A particle in a polyomino of 14 squares

· · · A · ·
· B C D E F
G H I J K ·
L M · N · ·

A to N are unit squares. Bound the lowest eigenvalue λ of the continuum −∇² in the lettered region, with ψ = 0 on its walls. Then bound the probabilities of some well-occupied squares.

Bounds, including those on probabilities, are rounded outwards (lower ones down, upper ones up). Gaps and the probabilities' ranges come from the printed bounds.

Enlarging the region lowers λ, so the enclosing 6×4 box gives λ ≥ π²(1/36 + 1/16) ≥ 0.8910. Rounding it into a disc of the same area 14 also lowers it (Faber–Krahn), so λ ≥ 2.4048²π/14 ≥ 1.297. Along a wall-to-wall chord of length ℓ, the kinetic energy is at least π²/ℓ² per unit probability. Summed over the axis-parallel chords through a point, 1/ℓ² is 1/25 + 1/16 = 41/400 in D and J; 1/25 + 1/9 = 34/225 in B and H; 1/25 + 1/4 = 29/100 in C, E, G, I and K; 1/9 + 1/4 = 13/36 in M; 1/4 + 1/4 = 1/2 in L; 1/25 + 1 = 26/25 in F; and no less in A and N. So λ ≥ 41π²/400 ≥ 1.011.

The inscribed 4×2 rectangle BCDEHIJK gives λ ≤ 5π²/16 ≤ 3.085. A better trial state mixes the normalized ground states of three rectangles, each extended by zero: u₁ on BCDEHIJK (4×2, level 3.085), u₂ on GHLM (2×2, level 4.935) and u₃ on ADJN (1×4, level 10.49). Where they overlap, (∫uᵢuⱼ, ∫∇uᵢ·∇uⱼ) is (0.0395, −0.250) for u₁u₂; (0.491, 0.607) for u₁u₃. These are rounded to the safe side, and ψ = 10u₁ + 2u₂ + u₃ has ∫ψ² ≥ 116.4 and ∫|∇ψ|² ≤ 340.87, so λ ≤ 2.929.

Hersch's method gives each shared edge its own number p, and adds p∫ψ² over that edge to the energy on one side and −p∫ψ² on the other, which changes nothing in total. Each square then separates into intervals with these Robin coefficients at their ends (∞ at walls), and λ is at least the lowest square's level. The table gives each interval's two coefficients and its ground state, with rounded constants and coordinates measured within the square, and adds up the exact levels, each rounded down.

square | x ends: ground state | y ends: ground state | level ≥
A | (∞, ∞): sin(πx) | (−2.7, ∞): sinh(2.67(1−y)) | 9.869 − 7.153 = 2.716
B | (∞, −0.6): sin(1.05x) | (−0.5, ∞): sin(1.17(1−y)) | 1.108 + 1.358 = 2.466
C | (0.6, −0.3): sin(0.330x + 0.50) | (−0.1, ∞): sin(1.50(1−y)) | 0.109 + 2.263 = 2.372
D | (0.3, 0.9): cos(1.01x − 0.29) | (0, 2.7): cos(1.16y) | 1.027 + 1.354 = 2.381
E | (−0.9, 2.7): sinh(0.631(1−x) + 0.24) | (0.2, ∞): sin(1.69(1−y)) | −0.398 + 2.851 = 2.453
F | (−2.7, ∞): sinh(2.67(1−x)) | (∞, ∞): sin(πy) | −7.153 + 9.869 = 2.716
G | (∞, −1.3): sinh(0.978x) | (0.5, ∞): sin(1.84(1−y)) | −0.956 + 3.373 = 2.417
H | (1.3, 0): cos(0.943(1−x)) | (1.3, 0.5): cos(1.21y − 0.82) | 0.889 + 1.468 = 2.357
I | (0, −0.3): cosh(0.577x) | (∞, 0.1): sin(1.63y) | −0.333 + 2.663 = 2.330
J | (0.3, 0.9): cos(1.01x − 0.29) | (2.7, 0): cos(1.16(1−y)) | 1.027 + 1.354 = 2.381
K | (−0.9, ∞): sin(0.542(1−x)) | (∞, −0.2): sin(1.43y) | 0.294 + 2.050 = 2.344
L | (∞, −0.6): sin(1.05x) | (∞, −0.5): sin(1.17y) | 1.108 + 1.358 = 2.466
M | (0.6, ∞): sin(1.88(1−x)) | (∞, −1.3): sinh(0.978y) | 3.533 − 0.956 = 2.577
N | (∞, ∞): sin(πx) | (∞, −2.7): sinh(2.67y) | 9.869 − 7.153 = 2.716

Hence λ ≥ 2.330, set by I. Subdividing tightens this. Each row below uses the optimal p on its grid for the lower bound, and Rayleigh–Ritz with piecewise biquadratic functions for the upper one. Graded parts grow as 1:3:5:… from both ends.

parts per side | numbers p | functions | lower | upper | gap/upper | time
1 | 17 | 35 | 2.386 | 2.668 | 11% | 9 ms
2 equal | 90 | 181 | 2.469 | 2.634 | 6.3% | 20 ms
4 equal | 404 | 809 | 2.540 | 2.620 | 3.1% | 50 ms
8 equal | 1704 | 3409 | 2.578 | 2.614 | 1.4% | 0.2 s
8 graded | 1704 | 3409 | 2.593 | 2.611 | 0.69% | 0.2 s
16 graded | 6992 | 13985 | 2.6052 | 2.6102 | 0.19% | 1.1 s

The certificate's 2.330 closes 79% of the gap between Faber–Krahn's 1.297 and the upper bound 2.6102.

Add a potential ±v where the ground state has probability P. As a trial state it gives λ(±v) ≤ λ ± vP, so with λ ≤ 2.6102, Hersch's lower bounds on λ(+v) and λ(−v) confine P.

place | v | λ(+v) ≥ | λ(−v) ≥ | proved range of P | best trial state
D | 0.5 | 2.7029 | 2.4863 | 18.5% to 24.8% | 21.6%
J | 0.5 | 2.7028 | 2.4866 | 18.5% to 24.8% | 21.6%
I | 0.5 | 2.6816 | 2.5129 | 14.2% to 19.5% | 16.9%
C | 0.5 | 2.6773 | 2.5178 | 13.4% to 18.5% | 16.0%